9 to 60 fermions held together by a logarithmic potential

N identical fermions move in the three-dimensional continuum at zero total momentum, with H = Σpᵢ²/2m + Σv(rᵢⱼ) over all pairs and v(r) = ln r. Units are ħ = m = 1. They have three spin states. Bound the bottom E of the spectrum when these hold 3 + 3 + 3, 7 + 7 + 6 or 20 + 20 + 20 particles.

Bounds are rounded outwards (lower ones down, upper ones up), with each boson energy in the summary rounded up. Gaps come from the printed numbers.

Pairs. At zero total momentum H is the sum over pairs of ap² + v with a = 2/N (Hall–Post), so an even pair is above that operator's lowest even level, and an odd pair above its lowest odd one. Even pairs outnumber odd ones by at most Σ(column − row) over the Young diagram whose columns are the spin populations.
Stars. H is also half the sum, over each choice of a central particle, of the others moving independently around it in ap² + v with a = 1/(N − 1) (Lévy-Leblond). They must fill its levels by Pauli's rule. Let Fₙ be the sum of the lowest n states; labels such as 1p count the levels within a partial wave. A spin state with n particles then contributes [(N − n)Fₙ + nFₙ₋₁]/2.
Upper bounds come from determinants of oscillator orbitals, the lowest being exp(−r²/2s), filled in the order x, y, z, xx, xy, xz, yy, …. With Q quanta, their internal kinetic energy is (Q + (3/2)(N − 1))/2s, and their potential energy is a sum of Talmi integrals Iₖ, the means of v in the densities r²ᵏ exp(−r²/2s). As v is concave in r², any tangent α + λr² lies above it, and that solvable problem bounds E from the same side (envelope theory).

N = 3 + 3 + 3. At a = 2/9 the even and odd levels are at least 0.2922 and 0.8891. The diagram gives 0, so at least 18 of the 36 pairs are odd, and E ≥ 18 × 0.2922 + 18 × 0.8891 ≥ 21.26. At a = 1/8 the lowest states are at or above 0.0046 (1s) and 0.6014 (1p ×3), so E ≥ 9 F₃ + 4.5 F₂ = 9 × 1.2074 + 4.5 × 0.6060 ≥ 13.59. The determinant has Q = 6 and ⟨H⟩ = 9/s + 15I₀ + 15I₁ + 6I₂. At s = 0.5, I₀, I₁, … ≈ 0.01824, 0.3516, 0.5516, so ⟨H⟩ ≈ 18.00 + 8.86 and E ≤ 26.86. The tangent at r = 1.5 has α ≈ −0.09453 and λ ≈ 0.2222, so E ≤ 36α + 18√(18λ) ≤ 32.60.

N = 7 + 7 + 6. At a = 1/10 the even and odd levels are at least −0.1070 and 0.4898. The diagram gives −38, so at least 114 of the 190 pairs are odd, and E ≥ 76 × (−0.1070) + 114 × 0.4898 ≥ 47.70. At a = 1/19 the lowest states are at or above −0.4279 (1s), 0.1689 (1p ×3), 0.3752 (2s) and 0.5410 (1d ×5), so E ≥ 13 F₇ + 14 F₆ + 3 F₅ = 13 × 1.5360 + 14 × 0.9950 + 3 × 0.4540 ≥ 35.26. The determinant has Q = 25 and ⟨H⟩ = 26.75/s + (3119/64)I₀ + (1403/16)I₁ + (353/32)I₂ + (479/16)I₃ + (807/64)I₄. At s = 0.282, I₀, I₁, … ≈ −0.26811, 0.065228, 0.26523, 0.40808, 0.51920, so ⟨H⟩ ≈ 94.858 + 14.343 and E ≤ 109.21. The tangent at r = 1.26 has α ≈ −0.26889 and λ ≈ 0.31494, so E ≤ 190α + 53.5√(40λ) ≤ 138.80.

N = 20 + 20 + 20. At a = 1/30 the even and odd levels are at least −0.6563 and −0.0595. The diagram gives −510, so at least 1140 of the 1770 pairs are odd, and E ≥ 630 × (−0.6563) + 1140 × (−0.0595) ≥ −482. At a = 1/59 the lowest states are at or above −0.9945 (1s), −0.3977 (1p ×3), −0.1914 (2s), −0.0255 (1d ×5), 0.1121 (2p ×3) and 0.2453 (1f ×7), so E ≥ 60 F₂₀ + 30 F₁₉ = 60 × (−0.4531) + 30 × (−0.6984) ≥ −49. The determinant has Q = 135 and ⟨H⟩ = 111.75/s + ⟨V⟩. At s = 0.126, ⟨H⟩ ≈ 887 − 312 and E ≤ 575. The tangent at r = 0.978 has α ≈ −0.5222 and λ ≈ 0.5227, so E ≤ 1770α + 223.5√(120λ) ≤ 846.

Summary. The first bound puts every pair in the even level. The gap is between the best lower bound and the upper one, relative to the trial state's kinetic energy.
N | no Pauli rule | parity | stars | upper bound | gap
3 + 3 + 3 | 10.51 | 21.26 | 13.59 | 26.86 | 31% (parity)
7 + 7 + 6 | −20.33 | 47.70 | 35.26 | 109.21 | 65% (parity)
20 + 20 + 20 | −1162 | −482 | −49 | 575 | 70% (stars)
Subtracting the energy of a Gaussian state of as many bosons proves that antisymmetry costs at least 21.26 − 11.36 = 9.90 for N = 9, 47.70 + 15.91 = 63.61 for N = 20 and −49 + 1120 = 1071 for N = 60.